BC¹⁰⁺ at a bond length of 0.15: a lower bound from the local energy, built term by term

An electron moves around two fixed nuclei on the z axis: A, of charge 6, at z = −0.075, and B, of charge 5, at z = 0.075. Its distances are a from A and b from B. E is the ground-state energy. In atomic units, without the constant Coulomb energy between A and B,
  H = −∇²/2 + V, with V = −6/a − 5/b.
A large variational calculation gives E ≈ −46.7287 (computed), and the continuum starts at 0. The task is to prove a lower bound without a basis set.

Use the prolate spheroidal coordinates λ = 20(a + b)/3 and μ = 20(a − b)/3, and let p = λ² − μ², so that λ ≥ 1, −1 ≤ μ ≤ 1 and V = 40μ/(3p) − 440λ/(3p). The lowest state is unique and has no nodes, so it is a function of λ and μ. With Δ = ∇²,
  |∇λ|² = 1600(λ² − 1)/(9p), |∇μ|² = 1600(1 − μ²)/(9p), ∇λ·∇μ = 0, Δλ = 3200λ/(9p), Δμ = −3200μ/(9p).

The local energy of φ = exp(−S) is
  W = Hφ/φ = V + ΔS/2 − |∇S|²/2.
For any state ψ of this form, integration by parts gives ⟨ψ|H − W|ψ⟩ = ∫|∇ψ − ψ∇φ/φ|²/2 ≥ 0, so E ≥ inf W (Barta's inequality). Here S must be finite inside the region. It may have cusps, but no kink across a surface, which would add a delta function to W. W is concave in the coefficients of S, so optimizing them is a convex problem with one constraint for each configuration, and only a few constraints are active. Adding a multiple of f to S changes W at the rate Δf/2 − ∇S·∇f. It can raise the best bound by at most its coefficient times the sum of these rates, weighted by the active constraints' Lagrange multipliers. Limits are for ε → 0⁺. Where W diverges, the constraint is that its leading coefficient is not negative, and the rates are those of that coefficient. The rates use the printed coefficients. Multipliers and optimized values are only computed. The multipliers add up to 1, apart from those where W diverges, and negligible ones are left out. “Proved” means that W ≥ the bound, with its denominators cleared, was verified rigorously for all configurations by Bernstein subdivision. Proved bounds are rounded down, and the gaps and their percentages come from the bounds and E as printed.

Start with S = αλ + βμ, for which
  W = −800α²(λ² − 1)/(9p) − 800β²(1 − μ²)/(9p) + 40(40α − 33)λ/(9p) + 40(3 − 40β)μ/(9p).
With β = 0.075 and α = 0.825, E ≥ −60.5 is proved, which leaves a gap of 14 to the computed E.
At the optimum, the active constraints are:
  (1) λ = 3, μ = 1 (on the axis, 0.15 from B): W = −800α²/9 + 200α/3 − 200β/9 − 160/3, multiplier 1
  (2) λ = 1, μ = ε − 1 (at A): εW → 800α/9 + 800β/9 − 80, multiplier 0.57
  (3) λ = 1 + ε, μ = 1 (at B): εW → 800α/9 − 800β/9 − 200/3, multiplier 0.32
Constraint (1) lies on μ = 1, where
  W = −800α²/9 + 40(3 − 40β)/(9(λ² − 1)) + 40(40α − 33)λ/(9(λ² − 1)).

Each new term comes from a scan of simple ones, with constants sized from the variational wave function. Every candidate in turn is added, with all the coefficients roughly optimized, and one is picked by how much of the gap it closes, with a penalty for a long Δf. The other candidates shown are sampled afterwards, favouring those that gain, but leaving out any that beat it or nearly tie. Pairs of the candidates shown are tried too, though some may be skipped. A pair is kept only if it looks clearly better than those tried that include the term picked and have no tiny coefficient. The search also tries dropping a term that it added earlier, or changing any constant in it. These tries are reported only when they are adopted.

Round 1. About 40 candidates are tried for a term γf, including these:
  f = ln(10 + λ − μ), Δf = (3200(λ + μ)/(10 + λ − μ) + 1600(μ² − λ²)/(10 + λ − μ)²)/(9p).
  f = μ², Δf = 3200(1 − 3μ²)/(9p).
  f = ln(3 + λ²), Δf = (3200(3λ² − 1)/(3 + λ²) + 6400(λ² − λ⁴)/(3 + λ²)²)/(9p).
  f = ln(3 − μ²), Δf = (3200(3μ² − 1)/(3 − μ²) + 6400(μ⁴ − μ²)/(3 − μ²)²)/(9p).
One more from the sample is left out, because its weighted sum of rates is unreliable.
With all the coefficients optimized again:
  f | rates at (1), (2), (3) | weighted sum | best γ | bound
  ln(10 + λ − μ) | −5.43, 0, 17.8 | 0.27 | no gain (meaning under about 1% of what is left to gain)
  μ² | −44, −180, −180 | −200 | −0.091 | −48.1
  ln(3 + λ²) | −47, 44, 44 | −7.8 | no gain
  ln(3 − μ²) | 22, 89, 89 | 100 | 0.25 | −48.9
Keep μ², so that S = αλ + βμ + γμ².
With γ = −0.09, β = 0.082 and α = 0.69, E ≥ −48.1 is proved, which leaves a gap of 1.4.
At the optimum, the active constraints are:
  (1) λ = 1.97, μ = −0.45 (0.11 from A): multiplier 0.78
  (2) λ = 1.96, μ = 0.92 (0.078 from B): multiplier 0.22

Round 2. About 40 candidates are tried for a term δf, including these:
  f = μ⁵, Δf = 16000(2μ³ − 3μ⁵)/(9p).
  f = ln(1 + λ), Δf = 1600/(9(λ² − μ²)).
  f = ln(0.3 + μ²), Δf = (3200(1 − 3μ²)/(0.3 + μ²) + 6400(μ⁴ − μ²)/(0.3 + μ²)²)/(9p).
  f = λ², Δf = 3200(3λ² − 1)/(9p). It makes ε²W → −3200δ²/9 at λ = 1/ε + 1, μ = 0, so δ = 0.
  f = ln(3 + λ − μ), Δf = (3200(λ + μ)/(3 + λ − μ) + 1600(μ² − λ²)/(3 + λ − μ)²)/(9p).
  f = ln(20 + λ²), Δf = (3200(3λ² − 1)/(20 + λ²) + 6400(λ² − λ⁴)/(20 + λ²)²)/(9p).
With all the coefficients optimized again:
  f | rates at (1), (2) | weighted sum | best δ | bound
  μ⁵ | −32, −120 | −51 | −0.0020 | −48.01
  ln(1 + λ) | −8.2, −9.6 | −8.5 | −0.14 | −46.91
  ln(0.3 + μ²) | −13, −90 | −30 | −0.0013 | −48.03
  ln(3 + λ − μ) | −6.0, 7.9 | −2.9 | −0.17 | −47.76
  ln(20 + λ²) | 3.8, 4.8 | 4.0 | 0.28 | −47.02
Keep ln(1 + λ), so that S = αλ + βμ + γμ² + δ ln(1 + λ).
With δ = −0.139, γ = −0.089, β = 0.084 and α = 0.7265, E ≥ −46.918 is proved, which leaves a gap of 0.19.
At the optimum, the active constraints are:
  (1) λ = 1.73, μ = −0.45 (0.096 from A): multiplier 0.66
  (2) λ = 1.76, μ = 0.92 (0.063 from B): multiplier 0.18
  (3) λ = 1/ε + 1, μ = 0 (far away, in the midplane): W → −800α²/9, multiplier 0.16
Constraint (3) lies on λ = 1/ε + 1, where
  W → −800α²/9.

Round 3. About 35 candidates are tried for a term ηf, including these:
  f = ln(0.3 + μ²).
  f = ln(λ² + μ²), Δf = 3200(2 + λ² + μ²)/(9(λ² + μ²)²).
  f = ln(2 + μ), Δf = (1600(μ² − 1)/(2 + μ)² − 3200μ/(2 + μ))/(9p).
  f = ln(λ), Δf = 1600(1/λ² + 1)/(9p).
  f = μ⁴, Δf = 6400(3μ² − 5μ⁴)/(9p).
With all the coefficients optimized again:
  f | rates at (1), (2), (3) | weighted sum | best η | bound
  ln(0.3 + μ²) | −17, −120, 0 | −33 | −0.0013 | −46.884
  ln(λ² + μ²) | −0.075, −32, 0 | −5.8 | −0.0013 | −46.909
  ln(2 + μ) | 2.5, −25, 0 | −2.9 | −0.051 | −46.784
  ln(λ) | −7.1, −11, 0 | −6.7 | −0.0026 | −46.896
  μ⁴ | 54, −160, 0 | 6.8 | no gain
Keep ln(2 + μ), so that S = αλ + βμ + γμ² + δ ln(1 + λ) + η ln(2 + μ).
With η = −0.05, δ = −0.141, γ = −0.0945, β = 0.10665 and α = 0.72548, E ≥ −46.785 is proved, which leaves a gap of 0.056.
At the optimum, the active constraints are:
  (1) λ = 1.74, μ = −0.44 (0.098 from A): multiplier 0.44
  (2) λ = 1.75, μ = 0.63 (0.084 from B): multiplier 0.34
  (3) λ = 1/ε + 1, μ = 0 (far away, in the midplane): W → −800α²/9, multiplier 0.16
  (4) λ = 1.74, μ = −1 (on the axis, 0.056 from A): multiplier 0.06
Constraint (4) lies on μ = −1, where
  W = 1600δλ/(9(1 + λ)(λ² − 1)) − 800δ/(9(1 + λ)²) + 40(40β − 80γ + 40η − 3)/(9(λ² − 1)) + 40(40α − 33)λ/(9(λ² − 1)) − 800(α + δ/(1 + λ))²/9.

Round 4. About 35 candidates are tried for a term ζf, including these:
  f = ln(3 − μ²).
  f = ln(10 + λ − μ).
  f = ln(3 + λ²).
  f = μ²/λ, Δf = 3200(1/λ − μ²/λ³ − 3μ²/λ)/(9p).
  f = ln(1.3 + μ), Δf = (1600(μ² − 1)/(1.3 + μ)² − 3200μ/(1.3 + μ))/(9p).
  f = μ⁵.
  f = μ⁶, Δf = 3200(5μ⁴ − 7μ⁶)/(3p).
With all the coefficients optimized again:
  f | rates at (1), (2), (3), (4) | weighted sum | best ζ | bound
  ln(3 − μ²) | −14.4, −0.438, 0, 87.7 | −1.2 | −0.0061 | −46.780
  ln(10 + λ − μ) | −0.29, 5.1, 0, −4.9 | 1.3 | 0.019 | −46.771
  ln(3 + λ²) | 13, 14, 0, 19 | 12 | 0.0018 | −46.764
  μ²/λ | 22, 0.72, 0, −78 | 5.2 | 0.00043 | −46.782
  ln(1.3 + μ) | −11, −27, 0, 290 | 3.4 | 0.0024 | −46.778
  μ⁵ | −39, 68, 0, 440 | 32 | 0.00080 | −46.765
  μ⁶ | 26, 71, 0, −530 | 3.8 | no gain
Keep ln(3 + λ²), so that S = αλ + βμ + γμ² + δ ln(1 + λ) + η ln(2 + μ) + ζ ln(3 + λ²).
With ζ = 0.0017, η = −0.05, δ = −0.1435, γ = −0.0945, β = 0.10665 and α = 0.72533, E ≥ −46.765 is proved, which leaves a gap of 0.036.
At the optimum, the active constraints are:
  (1) λ = 2.24, μ = −0.44 (0.14 from A): multiplier 0.752
  (2) λ = 1.09, μ = 0.63 (0.035 from B): multiplier 0.1
  (3) λ = 2.26, μ = −1 (on the axis, 0.095 from A): multiplier 0.08
  (4) λ = 1/ε + 1, μ = 0 (far away, in the midplane): W → −800α²/9, multiplier 0.06
  (5) λ = 2.3, μ = 0.6 (0.13 from B): multiplier 0.006
  (6) λ = 1.1, μ = −1 (on the axis, 0.0075 from A): multiplier 0.002

Round 5. About 30 candidates are tried for a term κf, including these:
  f = μ⁵.
  f = ln(3 − μ²).
  f = μ⁴/λ², Δf = 3200(2μ²/λ² − μ⁴/λ⁴ − 3μ⁴/λ²)/(3p).
  f = μ²/λ.
With all the coefficients optimized again:
  f | rates at (1), (2), (3), (4), (5), (6) | weighted sum | best κ | bound
  μ⁵ | −23, 230, 220, 0, 36, 4200 | 32 | 0.00079 | −46.745
  ln(3 − μ²) | −8.4, −1.5, 43, 0, −1.6, 850 | −1.3 | −0.0062 | −46.760
  μ⁴/λ² | 6.9, 120, −9.4, 0, 8.6, −3700 | 9.1 | no gain
  μ²/λ | 12, −94, −18, 0, 5.2, −2100 | −6.0 | no gain
Keep μ⁵, so that S = αλ + βμ + γμ² + δ ln(1 + λ) + η ln(2 + μ) + ζ ln(3 + λ²) + κμ⁵.
With κ = 0.0008, ζ = 0.0017, η = −0.066, δ = −0.14374, γ = −0.09643, β = 0.115 and α = 0.725183, E ≥ −46.7459 is proved, which leaves a gap of 0.017.
At the optimum, the active constraints are:
  (1) λ = 2.25, μ = 0.48 (0.13 from B): multiplier 0.732
  (2) λ = 2.25, μ = −0.62 (0.12 from A): multiplier 0.11
  (3) λ = 1.09, μ = −0.62 (0.035 from A): multiplier 0.09
  (4) λ = 1/ε + 1, μ = 0 (far away, in the midplane): W → −800α²/9, multiplier 0.06
  (5) λ = 1.1, μ = −1 (on the axis, 0.0075 from A): multiplier 0.003
  (6) λ = 1, μ = 0.5 (between A and B, 0.038 from B): multiplier 0.003
  (7) λ = 1.1, μ = 1 (on the axis, 0.0075 from B): multiplier 0.002
Constraint (6) lies on λ = 1, where
  W = 1600γ/9 + 16000κμ³/9 + 40(40α + 20δ + 20ζ − 33)/(9(1 − μ²)) + 40(3 − 40β)μ/(9(1 − μ²)) − 3200γμ²/(9(1 − μ²)) − 8000κμ⁵/(9(1 − μ²)) − 1600ημ/(9(1 − μ²)(2 + μ)) − 800η/(9(2 + μ)²) − 800(β + 2γμ + 5κμ⁴ + η/(2 + μ))²/9.

Round 6. About 30 candidates are tried for a term νf, including these:
  f = λμ, Δf = 0.
  f = μ/λ, Δf = −3200(μ/λ³ + μ/λ)/(9p).
  f = μ²/λ.
  f = μ²/(1 + μ²), Δf = (3200(1 − 3μ²)/(1 + μ²) + 3200(7μ⁴ − 5μ²)/(1 + μ²)² + 12800(μ⁴ − μ⁶)/(1 + μ²)³)/(9p).
  f = μ³, Δf = 3200(μ − 2μ³)/(3p).
  f = ln(3 − μ²).
With all the coefficients optimized again:
  f | best ν | bound
  λμ | no gain
  μ/λ | no gain
  μ²/λ | no gain
  μ²/(1 + μ²) | −0.00071 | −46.7358
  μ³ | 0.00036 | −46.7432
  ln(3 − μ²) | −0.0020 | −46.7436
Keep μ²/(1 + μ²), so that S = αλ + βμ + γμ² + δ ln(1 + λ) + η ln(2 + μ) + ζ ln(3 + λ²) + κμ⁵ + νμ²/(1 + μ²).
With ν = −0.0007, κ = 0.000596, ζ = 0.0018, η = −0.0603, δ = −0.14398, γ = −0.09537, β = 0.11222 and α = 0.725104, E ≥ −46.736 is proved, which leaves a gap of 0.0073.

In all, S = 0.725104λ + 0.11222μ − 0.09537μ² − 0.14398 ln(1 + λ) − 0.0603 ln(2 + μ) + 0.0018 ln(3 + λ²) + 0.000596μ⁵ − 0.0007μ²/(1 + μ²)
gives E ≥ −46.736. The gap is 0.053% of the first one, and 0.016% of the binding energy. Optimized, all the terms give −46.7358, and leaving out one that was added earlier would give:
  without μ²: −47.35
  without ln(1 + λ): −47.72
  without ln(2 + μ): −46.803
  without ln(3 + λ²): −46.756
  without μ⁵: −46.754